Diffusion coefficient of a lattice gas whose particles have two internal states

Each site of an infinite chain is empty (0) or holds one particle, in state X or Y. Strings of adjacent sites change at these rates:
X0 ⇌ 0X: 2 both ways
X0 ⇌ 0Y: 1/2 forward, 1/6 back
0X ⇌ Y0: 1/2 forward, 1/6 back
In equilibrium the sites are independent, and 0, X, Y have probabilities 1/5, 1/5, 3/5. Particles are conserved, so there is no gap: if nothing else is conserved, hydrodynamics predicts that a wave of small wave number k relaxes at the rate Dk². Bound the Green–Kubo coefficient D.

Bounds are rounded outwards (lower ones down, upper ones up). Percentages come from the printed bounds, and the one after “at least” is rounded down.

The density is 4/5, and the particle number's variance per site is χ = 4/25. By the Varadhan–Spohn formula, Dχ is the infimum of ΣPc(d + δG)². The sum is over the forward moves, of probability P, rate c and particle displacement d, and δG is the change in any weighted count G of local patterns. G = 0 gives Dχ ≤ (1/25)(2) + (1/25)(1/2) + (1/25)(1/2) = 3/25, so D ≤ 3/4.

Upper bounds. Let N count a pattern, with * for any site. Scaling one count optimally removes b²/A, where b = ΣPc·d·δG and A = ΣPc·δG². For G = N(XY) − N(YX), the flux Pc splits by (d, δG) as (−1, −1): 6/625, (−1, 0): 11/1250, (−1, 1): 1/625, (1, −1): 1/625, (1, 0): 27/1250, (1, 1): 6/125, (1, 2): 18/625. The distinct gains from a pattern of up to 3 sites that contains no 0, alone or less its mirror image:
G | b | A | D ≤
N(XY) | 7/125 | 37/625 | 0.4190
N(XXY) | 7/625 | 197/15625 | 0.6879
N(XYY) | 21/625 | 573/15625 | 0.5576
N(XY) − N(YX) | 14/125 | 22/125 | 0.3046
N(XXY) − N(YXX) | 14/625 | 86/3125 | 0.6361
N(XYY) − N(YYX) | 42/625 | 294/3125 | 0.4500
Together, N(XY) − N(YX), N(X*Y) − N(Y*X) and N(XYY) − N(YYX) have A = [[550,−150,315], [−150,340,27], [315,27,294]]/3125 and b = (14/125, 0, 42/625). The weights −A⁻¹b = (−0.976, −0.460, 0.373) remove b·A⁻¹b, and give D ≤ 0.2239.

Lower bounds. Take other reversible rates a, of either sign, on the same moves, such that forward minus backward rates in a window equal h(window less its last site) − h(window less its first). Then ΣPa·δG = 0 for every G, and Cauchy–Schwarz gives Dχ ≥ (ΣPad)²/Σ(Pa²/c).
With each rule padded to 2 sites, take a = −2 for X0→0X, 3 for X0→0Y, −3 for 0X→Y0. Then h = [X] + [Y], where brackets test a pattern. So Dχ ≥ (4/25)²/(38/25), and D ≥ 2/19.
With each rule padded to 4 sites, take a = 26 for 0X00→00X0, 9 for 0X0X→00XX, 9 for 0X0Y→00XY, 9 for XX00→X0X0, −8 for XX0X→X0XX, −8 for XX0Y→X0XY, 9 for YX00→Y0X0, −8 for YX0X→Y0XX, −8 for YX0Y→Y0XY, 15 for 0X00→00Y0, 27 for 0X0X→00YX, 27 for 0X0Y→00YY, 12 for XX0X→X0YX, 12 for XX0Y→X0YY, 12 for YX0X→Y0YX, 12 for YX0Y→Y0YY, −15 for 00X0→0Y00, −27 for X0X0→XY00, −12 for X0XX→XY0X, −12 for X0XY→XY0Y, −27 for Y0X0→YY00, −12 for Y0XX→YY0X, −12 for Y0XY→YY0Y, and otherwise 0. Then h = 41[*X*] − 32[*XX] − 32[*XY] + 5[*Y*] + 4[*YX] + 4[*YY] + 5[X*X] + 5[X*Y] − 32[XX*] + 27[XXX] + 27[XXY] + 4[XY*] − 9[XYX] − 9[XYY] + 5[Y*X] + 5[Y*Y] − 32[YX*] + 27[YXX] + 27[YXY] + 4[YY*] − 9[YYX] − 9[YYY]. So Dχ ≥ (24/25)²/(22954/625), and D ≥ 0.1568.

Optimizing over all patterns, or all such rates, within a window:
sites | independent choices of a | D ≥ | D ≤ | seconds
2 | 1 | 0.1052 | 0.3046 | <0.01
3 | 1 | 0.1052 | 0.2219 | 0.01
4 | 4 | 0.1568 | 0.1982 | 0.05
5 | 8 | 0.1573 | 0.1905 | 0.7
6 | 29 | 0.1710 | – | 0.5

So 0.1710 ≤ D ≤ 0.1905, a width of 10% of the upper bound. The uncorrelated estimate G = 0 is too high by at least 293%. With the same rates at other densities (a on 5 sites, G on 4):
density | bound from G = 0 | D ≥ | D ≤
4/13 | 0.7500 | 0.3946 | 0.4665
4/7 | 0.7500 | 0.2411 | 0.3020
12/13 | 0.7500 | 0.1234 | 0.1528
36/37 | 0.7500 | 0.1114 | 0.1358